A two-dimensional donor in a disc with a harmonic potential: hypervirial bounds

In effective atomic units, H = −½∇² − 1/r + 0.125r² acts in the 2D continuum region r < 3, with ψ = 0 at r = 3. States go as e^(imφ). Use moments of the density to locate E, the second level with m = 0, and its force on the wall at r = R = 3, meaning −∂E/∂R at fixed potential. Levels are counted within that sector.

Bounds, including intermediate ones, are rounded outwards (lower ones down, upper ones up). Gaps come from the printed numbers.

With r = 3x and e = 18E, u = √r × (radial function) obeys −u″ + Qu = eu, where Q = −(1/4)/x² − 6/x + (81/4)x². Let ∫u² dx = 1 and w = u′(1)². For g(0) = 0, the commutator with g∂ + ∂g gives ⟨Dg⟩ = g(1)w, where Dg = ½g‴ + 2(e − Q)g′ − Q′g. So
  g = x: w = 2e + 6⟨1/x⟩ − 81⟨x²⟩
  g = x²: w = 4e⟨x⟩ + ½⟨1/x⟩ + 18 − (243/2)⟨x³⟩
  g = x³: w = 6e⟨x²⟩ + 4 + 30⟨x⟩ − 162⟨x⁴⟩
  g = x⁴: w = 8e⟨x³⟩ + (27/2)⟨x⟩ + 42⟨x²⟩ − (405/2)⟨x⁵⟩
  g = x⁵: w = 10e⟨x⁴⟩ + 32⟨x²⟩ + 54⟨x³⟩ − 243⟨x⁶⟩
  g = x⁶: w = 12e⟨x⁵⟩ + (125/2)⟨x³⟩ + 66⟨x⁴⟩ − (567/2)⟨x⁷⟩
  g = x⁷: w = 14e⟨x⁶⟩ + 108⟨x⁴⟩ + 78⟨x⁵⟩ − 324⟨x⁸⟩
  g = x⁸: w = 16e⟨x⁷⟩ + (343/2)⟨x⁵⟩ + 90⟨x⁶⟩ − (729/2)⟨x⁹⟩
If Dg > 0 inside and g(1) ≤ 0, the two sides have opposite signs, so no level has that e. Dg is linear in e, so checking two energies excludes all between. The windows below are placed knowing the levels, from local-energy bounds.

g = −2x + 24x² − 121x³ + 354x⁴ − 652x⁵ + 743x⁶ − 477x⁷ + 131x⁸ has g(1) = 0 and
  x·Dg = e(−4x + 96x² − 726x³ + 2832x⁴ − 6520x⁵ + 8916x⁶ − 6678x⁷ + 2096x⁸) − 52x + 1149x² − 5834x³ + (16627/2)x⁴ + 17124x⁵ − (172849/2)x⁶ + 170226x⁷ − (421281/2)x⁸ + 154548x⁹ − (95499/2)x¹⁰.
At e = −21 that is 32x − 867x² + 9412x³ − (102317/2)x⁴ + 154044x⁵ − (547321/2)x⁶ + 310464x⁷ − (509313/2)x⁸ + 154548x⁹ − (95499/2)x¹⁰, which stays above 0.16x on 0 < x < 1, coming closest near x = 0.33.
At e = −17 that is 16x − 483x² + 6508x³ − (79661/2)x⁴ + 127964x⁵ − (475993/2)x⁶ + 283752x⁷ − (492545/2)x⁸ + 154548x⁹ − (95499/2)x¹⁰, which stays above 0.88x on 0 < x < 1, coming closest near x = 0.36.
This excludes −21 ≤ e ≤ −17.

g = −9x + 108x² − 425x³ + 811x⁴ − 835x⁵ + 447x⁶ − 98x⁷ has g(1) = −1 and
  x·Dg = e(−18x + 432x² − 2550x³ + 6488x⁴ − 8350x⁵ + 5364x⁶ − 1372x⁷) + 244x − (3603/2)x² + 8071x³ − (60549/2)x⁴ + 87768x⁵ − (343743/2)x⁶ + 202905x⁷ − (253449/2)x⁸ + 31752x⁹.
At e = −9 that is 406x − (11379/2)x² + 31021x³ − (177333/2)x⁴ + 162918x⁵ − (440295/2)x⁶ + 215253x⁷ − (253449/2)x⁸ + 31752x⁹, which stays above 1.1x on 0 < x < 1, coming closest near x = 0.22.
At e = −2 that is 280x − (5331/2)x² + 13171x³ − (86501/2)x⁴ + 104468x⁵ − (365199/2)x⁶ + 205649x⁷ − (253449/2)x⁸ + 31752x⁹, which stays above 0.47x on 0 < x < 1, coming closest near x = 0.58.
This excludes −9 ≤ e ≤ −2.

g = −x + 12x² − 38x³ − 41x⁴ + 462x⁵ − 1039x⁶ + 1104x⁷ − 582x⁸ + 123x⁹ has g(1) = 0 and
  x·Dg = e(−2x + 48x² − 228x³ − 328x⁴ + 4620x⁵ − 12468x⁶ + 15456x⁷ − 9312x⁸ + 2214x⁹) + 64x − (3387/2)x² + 13143x³ − (82895/2)x⁴ + 56814x⁵ − (10797/2)x⁶ − 133158x⁷ + (614205/2)x⁸ − 357696x⁹ + 212139x¹⁰ − 49815x¹¹.
At e = 24 that is 16x − (1083/2)x² + 7671x³ − (98639/2)x⁴ + 167694x⁵ − (609261/2)x⁶ + 237786x⁷ + (167229/2)x⁸ − 304560x⁹ + 212139x¹⁰ − 49815x¹¹, which stays above 0.13x on 0 < x < 1, coming closest near x = 0.65.
At e = 29 that is 6x − (603/2)x² + 6531x³ − (101919/2)x⁴ + 190794x⁵ − (733941/2)x⁶ + 315066x⁷ + (74109/2)x⁸ − 293490x⁹ + 212139x¹⁰ − 49815x¹¹, which stays above 1.5x on 0 < x < 1, coming closest near x = 0.04.
This excludes 24 ≤ e ≤ 29.

Local-energy bounds show that the second level is the only one between e = −2 and 24, with the next Δ ≈ 41.4 higher. For each degree of g, linear programs extend chains of excluded windows inwards from those two values until the steps become small, each aimed part of the way to the known level and checked exactly. On what is left, any g with g(1) = 1 puts w between the extremes of Dg.
degree | new windows | e ≥ | e ≤ | gap/Δ | w ≥ | w ≤ | seconds
4 | 0 | −2 | 24 | 0.63 | – | – | 0.04
6 | 3 | 3 | 24 | 0.51 | 8 | 44 | 0.1
8 | 3 | 7 | 24 | 0.41 | 14 | 43 | 0.1
10 | 15 | 10.3 | 14.5 | 0.10 | 18.1 | 24.9 | 0.4
12 | 26 | 11.2 | 12.8 | 0.039 | 19.5 | 21.9 | 0.8
14 | 16 | 11.50 | 12.48 | 0.024 | 19.9 | 21.6 | 0.6
16 | 2 | 11.52 | 12.46 | 0.023 | 19.9 | 21.5 | 0.3
The best of these give 0.640 ≤ E ≤ 0.693, and the force w/(2R³) = w/54 lies between 0.368 and 0.399.

The eigenfunction has e ≈ 12.02, ⟨1/x⟩ ≈ 3.689, ⟨x⟩ ≈ 0.5238 and ⟨x²⟩ ≈ 0.3135 (uncertified), so the first relation reads w ≈ 24.04 + 22.13 − 25.39 ≈ 20.8.